Bose–Hubbard model on the square lattice at filling 3/4

Each site of the infinite square lattice holds any number of bosons, n = b†b. A site has 4 neighbours.
H = −Σ_⟨ij⟩ K_ij + Σ u_i, with K_ij = b_i†b_j + h.c. and u = 4n(n − 1).
Bound e, the lowest energy per site at mean density ⟨n⟩ = 3/4.

Bounds and percentage ranges are rounded outwards (lower ends down, upper ends up). Gaps and other percentages come from the printed numbers.

Anderson's bound writes H as a sum of overlapping cluster Hamiltonians h, each at least its lowest level. A chemical potential handles the density: replacing u by v = u + 0.94n shifts e by 0.705. Each h conserves N = Σ n, so small N can be diagonalized (levels at or near the minimum are rounded down, to certified floors). For the tail of large N, h is bounded by a sum of one-site floors, since ±K_ij ≤ n_i + n_j.
A bond has h = −K₁₂ + ¼(v₁ + v₂). On |1, 1⟩, |2, 0⟩ (symmetrized) it is [0.47, −2; −2, 2.47]. For N = 0…2 the lowest levels are 0, −0.765, −0.7661. For whole n the floor is n² − 1.765n ≥ n − 1.765 on each end, so h ≥ N − 3.53, which is at least −0.53 from N = 3 on. So e ≥ −0.705 + 2 × (−0.7661) ≥ −2.238.

For the star of bonds around a site, let h be 0.56u + 0.17n at the centre, plus the mean of 0.44u + 0.55n − 2K over its 4 neighbours. For N = 0…8 the lowest levels are 0, −0.846, −1.23, −1.4068, −1.405, −1.207, −0.775, −0.126, 0.724. For whole n the floor is 2.24n² − 4.07n ≥ 0.6n − 2.43 on the centre and 0.44n² − 0.8025n ≥ 0.6n − 1.045 on each of 4 tips, so h ≥ 0.6N − 6.61, which is at least −1.21 from N = 9 on. The stars add up to H with u replaced by u + 0.72n, so e ≥ −0.54 − 1.4068 ≥ −1.947.

Trial states bound e from above. The best Gutzwiller product of one-site states that was found has probabilities P(0), P(1), … ≈ 0.344, 0.565, 0.087, 0.004, <0.001, … with |⟨b⟩| = 0.79. From its unrounded amplitudes, on-site energy 0.7813 and hopping −2.4687 give e ≤ −1.687. Products of clusters of 2 sites, holding 1/4 of the bonds, give −1.704. Those of 4 sites, holding 1/2 of the bonds, give −1.724.

In the table, a cluster's bonds first have equal weights within a class, each with its share of its ends. Then each u, n and bond gets its own weight. The chemical potential is optimized for every entry. Sectors up to the listed N are certified one by one, on symmetric states, which hold the lowest level by Perron–Frobenius. A double star is a bond and every bond that touches it. 'With all neighbours' adds every adjacent site, and all bonds among them. Gaps from the reweighted bounds to −1.724 are relative to T = 2.47, the size of the hopping energy in the cluster product.
clusters | sites | N ≤ | states in the largest sector | e ≥ (equal) | e ≥ (reweighted) | gap | seconds
bonds | 2 | 24 | 13 | −2.237 | −2.237 | 21% | 0.1
4-rings | 4 | 7 | 20 | −2.059 | −2.059 | 14% | 0.08
stars | 5 | 8 | 53 | −1.952 | −1.946 | 9.0% | 0.2
two 4-rings on one bond | 6 | 10 | 784 | −1.936 | −1.924 | 8.1% | 0.6
double stars | 8 | 15 | 6149 | −1.908 | −1.886 | 6.6% | 2
bonds with all neighbours | 8 | 15 | 43890 | −1.904 | −1.883 | 6.4% | 17

Once averaged over the lattice's symmetries, a state has the same ⟨n⟩, ⟨u⟩ and ⟨K⟩ throughout each class, and reweighting exploits that. The optimum of the equally weighted bonds with all neighbours has these uncertified averages:
part | averages | its best share of the class's u or K
α: 2 sites of degree 4 | ⟨n⟩ = 0.75, ⟨u⟩ = 0.69 | 0.64
β: 2 sites of degree 1 | ⟨n⟩ = 0.75, ⟨u⟩ = 0.54 | 0.08
γ: 4 sites of degree 2 | ⟨n⟩ = 0.75, ⟨u⟩ = 0.64 | 0.28
1 bond α–α | ⟨K⟩ = 1.23 | 0.26
2 bonds α–β | ⟨K⟩ = 1.29 | 0.20
4 bonds α–γ | ⟨K⟩ = 1.26 | 0.48
2 bonds γ–γ | ⟨K⟩ = 1.32 | 0.06
After reweighting, ⟨u⟩ = 0.66 on sites and ⟨K⟩ = 1.27 on bonds. Leaving the weights of n, of u or of the bonds unoptimized gives −1.883, −1.899 or −1.902. With all weights free, also making equivalent sites agree on every P(n) up to n = 4 adds nothing visible. At the reweighted optimum (−1.883) the 8-site cluster has N = 6, and P(n) ≈ 0.331, 0.590, 0.077, 0.002, <0.001, … on a site of degree 4, against 0.340, 0.572, 0.085, 0.003, <0.001, … in the cluster product. Thus −1.883 ≤ e ≤ −1.724, and the Gutzwiller bound is too high by 1.4% to 8.0% of T.

With the hopping scaled by s, using reweighted double stars:
s | e ≥ | Gutzwiller e ≤ | its largest |⟨b⟩|
1/4 | −0.298 | −0.232 | 0.54
1/2 | −0.732 | −0.594 | 0.66
3/4 | −1.274 | −1.098 | 0.75
5/4 | −2.539 | −2.323 | 0.81
3/2 | −3.216 | −2.988 | 0.82
2 | −4.613 | −4.365 | 0.84
As e is concave in s, the true hopping energy at s = 1 is at least (−4.613 + 1.724)/1 = −2.889 and at most (−1.724 + 0.732)/0.5 = −1.984.